Five quantum particles joined as a network of 6 bonds: bounds from springs

Five distinguishable particles of mass 1 move in the three-dimensional continuum at zero total momentum. They are bonded along 12, 23, 24, 25, 34, 35, and H = Σpᵢ²/2mᵢ + Σ_bonds v(r), with ħ = 1. Bound the ground-state energy E for v = −1/r and v = r.

Bounds are rounded outwards (lower ones down, upper ones up), and the constants in their formulas in the safe direction. Percentages come from the printed numbers.

If the kinetic energy is at least Σap², with each p conjugate to its bond, then E is at least the sum of the lowest levels e(a) of ap² + v. The naive split divides each particle's 1/2m equally among its bonds. Any springs kr²/2 on the bonds give a split that wastes nothing: if their ground state has ⟨r²⟩ = (3/2)D on a bond, then a = kD²/2 and p = Σₗ⟨rₗ·r⟩pₗ/⟨r²⟩ (optimized Hall–Post). In the tables D, a and e are rounded down in turn, and sums count each bond of a row. For k = 1 the normal modes' z = ω² solve (z − 1)(z − 2)(z − 4)(z − 5) = 0, and are 1, 2, 4, 5, so Σω = ΣD ≈ 6.650.
bonds | naive a | D | a
12 | 1/2 + 1/8 = 5/8 | 1.309016 | 0.856761
23 | 1/8 + 1/6 = 7/24 | 0.975683 | 0.475978
24, 25 | 1/8 + 1/4 = 3/8 | 1.079237 | 0.582376
34, 35 | 1/6 + 1/4 = 5/12 | 1.103553 | 0.608914

For v = −1/r, scaling gives e(a) = −0.25/a. The best springs obey k ∝ 1/D^(3/2), solved by iteration (0.04 s) and rounded.
bond | naive e | e at k = 1 | tuned k | D | a | e
12 | −0.4000 | −0.2918 | 0.32 | 2.2339 | 0.7984 | −0.3132
23 | −0.8572 | −0.5253 | 1 | 1.0414 | 0.5422 | −0.4611
24 (×2) | −0.6667 | −0.4293 | 0.81 | 1.2010 | 0.5841 | −0.4281
34 (×2) | −0.6000 | −0.4106 | 0.79 | 1.2210 | 0.5888 | −0.4246
Summing over bonds gives E ≥ −3.7906 (naive), −2.4969 (k = 1) and −2.4797 (tuned k). Parabolas α + 0.0681 kr²/2 that touch v lie above it, so envelope theory gives Σα + (3/2)Σω ≤ −3.3060 + 8.4467 × √0.0681, and E ≤ −1.1017. A Gaussian with variances sD has ⟨H⟩ ≤ 2.1117/s − 4.2159/√s, so E ≤ −2.1042 at s = 1. Write it as exp(−ρ²/4s). Any function of this hyperradius ρ sees at most −0.70390∇² − 13.668/ρ in 12 dimensions, the operator that reproduces those terms, so E ≤ −2.1933. A sum of 50 Gaussians reaches −2.3364 (7.0 s).
Thus −2.4797 ≤ E ≤ −2.3364. Relative to the best upper bound, the three splits fall short by 62%, 6.9% and 6.1%, and the envelope misses by 53%. Tuning the springs closes 11% of the gap left at k = 1.

For v = r, scaling gives e(a) ≥ 2.3381 a^(1/3). The best springs obey k ∝ 1/√D, solved by iteration (0.04 s) and rounded.
bond | naive e | e at k = 1 | tuned k | D | a | e
12 | 1.999 | 2.22066 | 0.83 | 1.429375 | 0.847891 | 2.21297
23 | 1.550 | 1.82554 | 1 | 0.991755 | 0.491788 | 1.84553
24 (×2) | 1.686 | 1.95252 | 0.95 | 1.107593 | 0.582712 | 1.95290
34 (×2) | 1.746 | 1.98174 | 0.94 | 1.132885 | 0.603211 | 1.97554
Summing over bonds gives E ≥ 10.413 (naive), 11.91472 (k = 1) and 11.91538 (tuned k). Parabolas α + 0.765 kr²/2 that touch v lie above it, so envelope theory gives Σα + (3/2)Σω ≤ 4.208 + 9.619 × √0.765, and E ≤ 12.622. A Gaussian with variances sD has ⟨H⟩ ≤ 2.4047/s + 10.253 √s, so E ≤ 11.950 at s = 0.604. Functions of its hyperradius see at most −0.80157∇² + 3.0221 ρ in 12 dimensions, so E ≤ 11.939. A sum of 50 Gaussians reaches 11.926 (8.0 s).
Thus 11.91538 ≤ E ≤ 11.926. Relative to the best upper bound, the three splits fall short by 13%, 0.095% and 0.089%, and the envelope misses by 5.8%. Tuning the springs closes 6% of the gap left at k = 1.